The minimal polynomial of five Pauli strings on two qubits

Each site has a spin ½ with Pauli matrices X, Y, Z, and a string is a product of these. Without writing a matrix, find the lowest eigenvalue E₀ of
  (a) H = Z₁ + Z₂ − X₁X₂ − X₁Z₂ + Z₁Y₂
  (b) H = 2Z₁ − 2Z₂ − 2X₁X₂ − 3X₁Z₂ − 3Z₁Y₂
  (c) H = −Z₁ − Z₂ + X₁X₂ − X₁Z₂ + Z₁Y₂
  (d) H = Z₁ + 2Z₂ − 2X₁X₂ − 2X₁Z₂ − 2Z₁Y₂

Bounds are rounded outwards (lower ones down, upper ones up). Percentages come from the rounded numbers as printed, and are rounded up.

(a) In H², only commuting pairs leave cross terms:
  2(Z₁)(Z₂) = 2Z₁Z₂
  2(Z₁)(Z₁Y₂) = 2Y₂
  2(Z₂)(−X₁Z₂) = −2X₁
  2(−X₁X₂)(Z₁Y₂) = −2Y₁Z₂
  2(−X₁Z₂)(Z₁Y₂) = 2Y₁X₂
Multiplying on,
  H² = 5 + 2Z₁Z₂ + 2Y₁X₂ − 2Y₁Z₂ + 2Y₂ − 2X₁
  H³ = 9Z₁ + 9Z₂ − 7X₁X₂ − 9X₁Z₂ + 11Z₁Y₂ + 2Y₁Y₂ − 2Y₁ + 2X₂
  H⁴ = 45 + 20Z₁Z₂ + 20Y₁X₂ − 20Y₁Z₂ + 20Y₂ − 20X₁

Try H⁴ = a + bH + cH² + dH³. Four of the coefficients require
  Z₁Z₂: 2c = 20
  Y₁Y₂: 2d = 0
  constant: a + 5c = 45
  Z₁: b + 9d = 0
The only solution is a = −5, b = 0, c = 10, d = 0, and it fits every string. No lower degree works, so the eigenvalues are exactly the roots of x⁴ − 10x² + 5. The largest x² is 5 + 2√5 ≈ 9.4721, so E₀ = −√(5 + 2√5).

For comparison, take the state (unnormalized, with Z = 1 on ↑):
  (1 − i)|↑↑⟩ + (−2 − i)|↑↓⟩ − 2i|↓↑⟩ + 5|↓↓⟩ on sites 1 and 2, with ⟨Z₁⟩ = −11/18, ⟨Z₂⟩ = −2/3, ⟨X₁X₂⟩ = 7/18, ⟨X₁Z₂⟩ = 2/3, ⟨Z₁Y₂⟩ = −13/18
This gives ⟨H⟩ = −11/18 − 2/3 − 7/18 − 2/3 − 13/18 = −55/18 ≤ −3.0555. So −3.0777 ≤ E₀ ≤ −3.0776, and that state misses at most 0.73% of E₀.

(b) The cross terms are
  2(2Z₁)(−2Z₂) = −8Z₁Z₂
  2(2Z₁)(−3Z₁Y₂) = −12Y₂
  2(−2Z₂)(−3X₁Z₂) = 12X₁
  2(−2X₁X₂)(−3Z₁Y₂) = 12Y₁Z₂
  2(−3X₁Z₂)(−3Z₁Y₂) = −18Y₁X₂
Multiplying on,
  H² = 30 − 8Z₁Z₂ − 18Y₁X₂ + 12Y₁Z₂ − 12Y₂ + 12X₁
  H³ = 112Z₁ − 112Z₂ − 96X₁X₂ − 168X₁Z₂ − 192Z₁Y₂ − 16Y₁Y₂ − 24Y₁ − 24X₂
  H⁴ = 1720 − 480Z₁Z₂ − 1080Y₁X₂ + 720Y₁Z₂ − 720Y₂ + 720X₁

Try H⁴ = a + bH + cH² + dH³. Four of the coefficients require
  Z₁Z₂: −8c = −480
  Y₁Y₂: −16d = 0
  constant: a + 30c = 1720
  Z₁: 2b + 112d = 0
The only solution is a = −80, b = 0, c = 60, d = 0, which fits every string and gives x⁴ − 60x² + 80. The largest x² is 30 + 2√205 ≈ 58.6356, so E₀ = −√(30 + 2√205).

For comparison, take the state:
  (2 − i)|↑↑⟩ + (1 + i)|↑↓⟩ + 4|↓↑⟩ − 2i|↓↓⟩ on sites 1 and 2, with ⟨Z₁⟩ = −13/27, ⟨Z₂⟩ = 5/9, ⟨X₁X₂⟩ = 4/9, ⟨X₁Z₂⟩ = 20/27, ⟨Z₁Y₂⟩ = 22/27
This gives ⟨H⟩ = 2·(−13/27) − 2·(5/9) − 2·(4/9) − 3·(20/27) − 3·(22/27) = −206/27 ≤ −7.6296. So −7.6574 ≤ E₀ ≤ −7.6573, and that state misses at most 0.37% of E₀.

(c) The cross terms are
  2(−Z₁)(−Z₂) = 2Z₁Z₂
  2(−Z₁)(Z₁Y₂) = −2Y₂
  2(−Z₂)(−X₁Z₂) = 2X₁
  2(X₁X₂)(Z₁Y₂) = 2Y₁Z₂
  2(−X₁Z₂)(Z₁Y₂) = 2Y₁X₂
Multiplying on,
  H² = 5 + 2Z₁Z₂ + 2Y₁X₂ + 2Y₁Z₂ − 2Y₂ + 2X₁
  H³ = −9Z₁ − 9Z₂ + 7X₁X₂ − 9X₁Z₂ + 11Z₁Y₂ − 2Y₁Y₂ − 2Y₁ + 2X₂
  H⁴ = 45 + 20Z₁Z₂ + 20Y₁X₂ + 20Y₁Z₂ − 20Y₂ + 20X₁

Try H⁴ = a + bH + cH² + dH³. Four of the coefficients require
  Z₁Z₂: 2c = 20
  Y₁Y₂: −2d = 0
  constant: a + 5c = 45
  Z₁: −b − 9d = 0
The only solution is a = −5, b = 0, c = 10, d = 0, which fits every string and gives x⁴ − 10x² + 5. The largest x² is 5 + 2√5 ≈ 9.4721, so E₀ = −√(5 + 2√5).

For comparison, take the state:
  5|↑↑⟩ − 2i|↑↓⟩ + (2 + i)|↓↑⟩ + (−1 + i)|↓↓⟩ on sites 1 and 2, with ⟨Z₁⟩ = 11/18, ⟨Z₂⟩ = ⟨X₁Z₂⟩ = 2/3, ⟨X₁X₂⟩ = −7/18, ⟨Z₁Y₂⟩ = −13/18
This gives ⟨H⟩ = −11/18 − 2/3 − 7/18 − 2/3 − 13/18 = −55/18 ≤ −3.0555. So −3.0777 ≤ E₀ ≤ −3.0776, and that state misses at most 0.73% of E₀.

(d) The cross terms are
  2(Z₁)(2Z₂) = 4Z₁Z₂
  2(Z₁)(−2Z₁Y₂) = −4Y₂
  2(2Z₂)(−2X₁Z₂) = −8X₁
  2(−2X₁X₂)(−2Z₁Y₂) = 8Y₁Z₂
  2(−2X₁Z₂)(−2Z₁Y₂) = −8Y₁X₂
Multiplying on,
  H² = 17 + 4Z₁Z₂ − 8Y₁X₂ + 8Y₁Z₂ − 4Y₂ − 8X₁
  H³ = 33Z₁ + 54Z₂ − 50X₁X₂ − 66X₁Z₂ − 70Z₁Y₂ + 8Y₁Y₂ + 16Y₁ + 16X₂
  H⁴ = 513 + 136Z₁Z₂ − 272Y₁X₂ + 272Y₁Z₂ − 136Y₂ − 272X₁

Try H⁴ = a + bH + cH² + dH³. Four of the coefficients require
  Z₁Z₂: 4c = 136
  Y₁Y₂: 8d = 0
  constant: a + 17c = 513
  Z₁: b + 33d = 0
The only solution is a = −65, b = 0, c = 34, d = 0, which fits every string and gives x⁴ − 34x² + 65. The largest x² is 17 + 4√14 ≈ 31.9666, so E₀ = −√(17 + 4√14).

For comparison, take the state:
  (2 + 2i)|↑↑⟩ + (−4 + 2i)|↑↓⟩ + (−1 + 3i)|↓↑⟩ + 7|↓↓⟩ on sites 1 and 2, with ⟨Z₁⟩ = −31/87, ⟨Z₂⟩ = −17/29, ⟨X₁X₂⟩ = 16/29, ⟨X₁Z₂⟩ = 64/87, ⟨Z₁Y₂⟩ = 22/29
This gives ⟨H⟩ = −31/87 + 2·(−17/29) − 2·(16/29) − 2·(64/87) − 2·(22/29) = −163/29 ≤ −5.6206. So −5.654 ≤ E₀ ≤ −5.6539, and that state misses at most 0.60% of E₀.